Model of an ion on its second red and first blue sidebands with a Stark term and a Kerr term: third level of a sector

A doublet (σz = ±1, σ₊ = σ₋† = |↑⟩⟨↓|) couples to an untruncated oscillator a. In units of a's quantum,
H = a†a + 1.5σz − 0.25σz a†a + 0.05a†²a² + 0.2(a²σ₊ + a†²σ₋) + 0.4(a†σ₊ + aσ₋).
Enclose the third-lowest eigenvalue E among the states that H connects to |0,↓⟩ (no quanta).

Bounds are rounded outwards (lower ones down, upper ones up). Gaps come from the printed numbers.

a²σ₊ annihilates |0,↓⟩, and a†σ₊ and a†²σ₋ alternately generate |0,↓⟩, |1,↑⟩, |3,↓⟩, |4,↑⟩, |6,↓⟩, …. In this chain d(n) = ⟨n|H|n⟩ and β(n) = ⟨n−1|H|n⟩², counting sites from 0.
|3j,↓⟩: d(2j) = 3j − 1.5 + 0.25(3j) + 0.05(3j)(3j−1) = 0.45j² + 3.6j − 1.5, β(2j) = 0.04(3j)(3j−1).
|3j+1,↑⟩: d(2j+1) = (3j+1) + 1.5 − 0.25(3j+1) + 0.05(3j+1)(3j) = 0.45j² + 2.4j + 2.25, β(2j+1) = 0.16(3j+1).
Thus d = −1.5, 2.25, 2.55, 5.1, 7.5, 8.85, 13.35, 13.5, … and β = 0, 0.16, 0.24, 0.64, 1.2, 1.12, 2.88, 1.6, ….

For any weight q > 0, a link can lower the energy by at most qψ(n)² + (β/q)ψ(n−1)², by a completed square. So H ≥ diag R, with R(n) = d(n) − q(n) − β(n+1)/q(n+1) and q(0) = 0. For the tail, q(2j) = 0.64(3j) and q(2j+1) = 0.5(3j+1) give
R(2j) = 0.45j² + 3.6j − 1.5 − 0.64(3j) − 0.32 = 0.45j² + 1.68j − 1.82,
R(2j+1) = 0.45j² + 2.4j + 2.25 − 0.5(3j+1) − 0.0625(3j+2) = 0.45j² + 0.7125j + 1.625.
Beyond site 5, R(n) ≥ R(6) = 7.27 ≥ x = 2.754, so there the pivots of H − x, eliminated inwards by p(n) = d(n) − x − β(n+1)/p(n+1), are at least q(n). From q(6) = 5.76, rounding down:
p(5): 6.096 − 2.88/5.76 → 5.596
p(4): 4.746 − 1.12/5.596 → 4.545
p(3): 2.346 − 1.2/4.545 → 2.081
p(2): −0.204 − 0.64/2.081 → −0.512
p(1): −0.504 + 0.24/0.512 → −0.036
p(0): −4.254 + 0.16/0.036 → 0.19
With two negative pivots, Sylvester's law of inertia allows at most two levels below x, so E ≥ 2.754.

Cutting the chain after site 5 can only raise each level (Ritz). At x = 2.756, rounding up:
p(5): 6.094 → 6.094
p(4): 4.744 − 1.12/6.094 → 4.561
p(3): 2.344 − 1.2/4.561 → 2.081
p(2): −0.206 − 0.64/2.081 → −0.513
p(1): −0.506 + 0.24/0.513 → −0.038
p(0): −4.256 + 0.16/0.038 → −0.045
Three are negative, so E < 2.756.

Likewise, with more digits and enough sites to converge, for levels 1 to 4:
level | uncoupled | lower | upper
1 | −1.5 | −1.5429 | −1.5428
2 | 2.25 | 1.8288 | 1.8289
3 | 2.55 | 2.7554 | 2.7555
4 | 5.1 | 4.8703 | 4.8704
Levels 2 and 3 stay at least 0.926 apart.

Levels 2 to 4 have the mean spacing D ≈ 1.52. Each row is a separate certificate, whose pivots keep more digits than the worked ones.
last site kept | lower (pivots) | upper (chain cut there) | gap/D | time
2 | 2.74 | 2.93 | 0.13 | 3 ms
3 | 2.752 | 2.772 | 0.013 | 4 ms
4 | 2.7549 | 2.7562 | 8.6e-4 | 3 ms
5 | 2.755411 | 2.755474 | 4.1e-5 | 3 ms
6 | 2.7554403 | 2.7554414 | 7.2e-7 | 3 ms
7 | 2.755440873 | 2.755440908 | 2.3e-8 | 3 ms

The uncertified eigenvector's largest weights are 48.5% on |1,↑⟩, 44.2% on |3,↓⟩ and 6.5% on |4,↑⟩, with ⟨a†a⟩ ≈ 2.10 and ⟨σz⟩ ≈ 0.100.